Boundary terms in a cluster bound for the spinless t–V model on the triangular tube at n = 1/2

Spinless fermions move on an infinite one-dimensional lattice with sites A, B and C in each cell. Each cell's bonds, with the far end's cell offset in brackets, are of two types:
  α (legs): A–A(1), B–B(1), C–C(1)
  β (rungs): A–B, A–C, B–C
Each site has four bonds.

  H = Σ_bonds [−t T_ij + V q_i q_j],

with T_ij = c†_i c_j + h.c. and q_i = n_i − ½. Here t = 1 and V = 2. There are n = 1/2 fermions per site, or 3/2 per cell, and e is the ground-state energy per site.

Take the cluster A0 B0 C0 A1 B1 C1 A2 B2 C2, with sites numbered 1 to 9 in that order. Sites are named by position, so B1 is site B of cell 1. Which equalities between the means of equivalent operators raise its lower bound on e most, starting from equal weights?

Bounds are rounded outwards (lower ones down, upper ones up). Gaps and percentages come from the printed numbers.

Averaging a ground state over the lattice's symmetries keeps its energy and gives equivalent terms equal means. All sites are equivalent. So if a cluster operator h has the same total coefficient, for each type of term, as one cell of H − μ Σ q_i, then 3e = ⟨h⟩, which is at least the lowest level λ of h over all sectors of particle number. Each bound has its own best μ, and a cluster's means refer to a mixture of the lowest states of h with the right density. The cluster has the bonds α 14 25 36 47 58 69, β 12 13 23 45 46 56 78 79 89. Equal weights give
  h = −0.5(T_14 + T_25 + T_36 + T_47 + T_58 + T_69) − (1/3)(T_12 + T_13 + T_23 + T_45 + T_46 + T_56 + T_78 + T_79 + T_89) + (q_1 q_4 + q_2 q_5 + q_3 q_6 + q_4 q_7 + q_5 q_8 + q_6 q_9) + (2/3)(q_1 q_2 + q_1 q_3 + q_2 q_3 + q_4 q_5 + q_4 q_6 + q_5 q_6 + q_7 q_8 + q_7 q_9 + q_8 q_9) − μ[(1/3)(q_1 + q_2 + q_3 + q_4 + q_5 + q_6 + q_7 + q_8 + q_9)],
and e ≥ −1.2450 at μ ≈ 0.83. The largest sector has 126 states. Some of the means that should agree are (uncertified)
  T_12 0.256, T_45 −0.001;
  q_1 q_2 −0.062, q_4 q_5 −0.044.

Upper bounds come from trial states. Uncorrelated sites, filled at random, have energy 0. A Hartree–Fock state in a doubled cell (densities that differ by up to 0.78 on equivalent sites) gives e ≤ −1.0491. Matrix-product states of bond dimension 16, 40 and 100 give e ≤ −1.0613, −1.0641 and −1.0693. A gap is the distance from a lower bound to −1.0693, relative to the energy 1.0693 gained over the uncorrelated sites.

If operators F and G are equivalent in the lattice, a multiple of F − G may be added to h, and the best one forces ⟨F⟩ = ⟨G⟩. Below, operators are averaged over the permutations generated by (2 3)(5 6)(8 9), (1 2)(4 5)(7 8) and (1 7)(2 8)(3 9). For the five types of operator whose means disagree most, among simple ones on up to three orbitals, imposing just the most violated relation gives
  T_12 − T_45, with mean 0.257: e ≥ −1.2140;
  q_4 T_15 − q_1 T_24, with mean 0.059: e ≥ −1.2300;
  q_4 T_56 − q_1 T_23, with mean 0.020: e ≥ −1.2428;
  q_4 q_5 − q_1 q_2, with mean 0.018: e ≥ −1.2329;
  q_1 T_56 − q_4 T_23, with mean 0.014: e ≥ −1.2439.
Each step below makes such trials and keeps the best, reoptimizing all coefficients. An arrow is a translation, and ~ another symmetry.
step | F | G | their sites | ⟨F⟩, ⟨G⟩ before | both after | lower bound | its rise as a share of the starting gap
1 | T_12 | T_45 | A0 B0 → A1 B1 | 0.256, −0.001 | 0.166 | −1.2140 | 18%
2 | q_1 T_24 | q_4 T_15 | A0 B0 A1 ~ A1 A0 B1 | −0.014, −0.036 | −0.034 | −1.1935 | 12%
3 | q_4 q_5 q_6 | q_1 q_2 q_3 | A1 B1 C1 → A0 B0 C0 | 0.018, −0.015 | 0.002 | −1.1891 | 2.5%
4 | q_1 T_23 | q_4 T_56 | A0 B0 C0 → A1 B1 C1 | −0.009, −0.026 | −0.020 | −1.1880 | 0.6%
5 | q_1 T_56 | q_4 T_23 | A0 B1 C1 ~ A1 B0 C0 | 0.019, 0.009 | 0.014 | −1.1874 | 0.3%
6 | q_4 | q_1 | A1 → A0 | 0.008, −0.004 | 0.000 | −1.1870 | 0.2%
7 | q_4 q_5 | q_1 q_2 | A1 B1 → A0 B0 | −0.052, −0.055 | −0.053 | −1.1867 | 0.2%
8 | q_4 T_26 | q_1 T_26 | A1 B0 C1 ~ A0 B0 C1 | 0.009, 0.003 | 0.008 | −1.1850 | 1.0%

At step 3 the largest mismatch, 0.037 between q_1 and q_4, would have gained 0.0019, against 0.0044 for the one kept. Steps 2, 3, 4, 5 and 8 bring in operators that h did not contain. Rounded to three decimals, the final certificate, at μ = 0.707, adds to h
  1.913(T_12 − T_45) + 3.876(q_1 T_24 − q_4 T_15) + 0.475(q_4 q_5 q_6 − q_1 q_2 q_3) + 0.284(q_1 T_23 − q_4 T_56) + 0.455(q_1 T_56 − q_4 T_23) + 0.092(q_4 − q_1) + 1.946(q_4 q_5 − q_1 q_2) + 1.555(q_4 T_26 − q_1 T_26).
With 0, 1, 2, … fermions the lowest levels are about 4.06, −0.49, −1.65, −2.65, −3.555, −3.555, −3.41, −3.18, −1.41, 1.94. The proved minimum gives e ≥ −3.5549/3 ≥ −1.1850.

Optimizing the weights of H's terms imposes 3 relations and gives −1.2074. Whole families add to that:
family | more relations | lower bound | share of that gap closed
+ q_k T_ij | 6 | −1.1845 | 17%
+ q_k q_i q_j | 3 | −1.2071 | 0.2%
+ the families on up to three orbitals together | 9 | −1.1842 | 17%
The single families' largest mismatches at the optimized weights are q_4 T_26 0.012 against q_1 T_26 −0.008; q_4 q_5 q_6 0.002 against q_1 q_2 q_3 −0.003.
The last row took 0.2 s from a warm start, and the eight chosen relations reach 99% of its gain over their starting point.

The gap 0.1149 of the best bound splits among the terms of H by the difference of their uncertified means:
term | coefficient per site | mean in the bound | in the best trial state | part of the gap
T_ij on α bonds | −1 | 0.620 | 0.447 | 0.173
q_i q_j on α bonds | 2 | −0.151 | −0.129 | 0.044
T_ij on β bonds | −1 | 0.156 | 0.240 | −0.084
q_i q_j on β bonds | 2 | −0.053 | −0.062 | −0.018

Result: −1.1842 ≤ e ≤ −1.0693, a gap of 11%. The lower bound comes from adding the families on up to three orbitals together, by a separate certificate that is not shown. The best mean-field energy found, −1.0491, is too high by 0.0202 to 0.1351.